Is the ground state in a magnetic field rotationally symmetric?

A particle in the plane has H = −∇² − BL + B²r²/4 + v, with L its angular momentum, B = 10 and v = r²/4 + 4/r. Let E(m) be its lowest energy with L = m. Without a field the ground state has m = 0. Prove or refute that it still has.

Bounds are rounded outwards (lower ones down, upper ones up). Differences and percentages come from the rounded numbers as printed.

For ψ = rᵐe^(imθ)f(r) with m ≥ 0, f is a radial function in 2m + 2 dimensions with V = v + B²r²/4 − mB, and E(−m) = E(m) + 2mB.

For m = 5, V = 101r²/4 − 50 + 4/r. The state f = e^(−a²r²/2) has ⟨rⁿ⁺²⟩/⟨rⁿ⟩ = (n + 12)/(2a²) and ⟨r⟩ = 693√π/(512a), and kinetic energy 6a². So ⟨H⟩ = 6a² + 303/(2a²) − 50 + 63√π·a/64, which has a minimum near a = 2.21, and a = 7/3 gives E(5) ≤ 98/3 + 2727/98 − 50 + 147√π/64 < 14.57.

For m = 0, V = 101r²/4 + 4/r. For real W(r), integrating ‖ψ′ + Wψ‖² by parts gives H = A†A + U, with A = d/dr + W and U = V + div W − W², where div W = W′ + W/r (it is enough to treat ψ that vanish near r = 0). As A†A ≥ 0, E(0) ≥ inf U, and a number lies under U if the difference can be written with no negative term. With W = ar, U = (101/4 − a²)r² + 2a + 4/r, and inf U is largest near a = 3.49. For W = 3r,
  div W = 6 and W² = 9r²
  U = 65r²/4 + 6 + 4/r
  r(U − 287/16) = 65r³/4 − 191r/16 + 4 = (r − 1/2)²(65r/4 + 16) + r²/4 ≥ 0
so E(0) ≥ 287/16 > 17.93.

So the claim is false. Uncertified, the levels for m = 0 to 5 are 22.171, 17.574, 15.940, 15.080, 14.544 and 14.176. The proved E(0) − E(5) ≥ 17.93 − 14.57 = 3.36 is 42% of the numerical difference.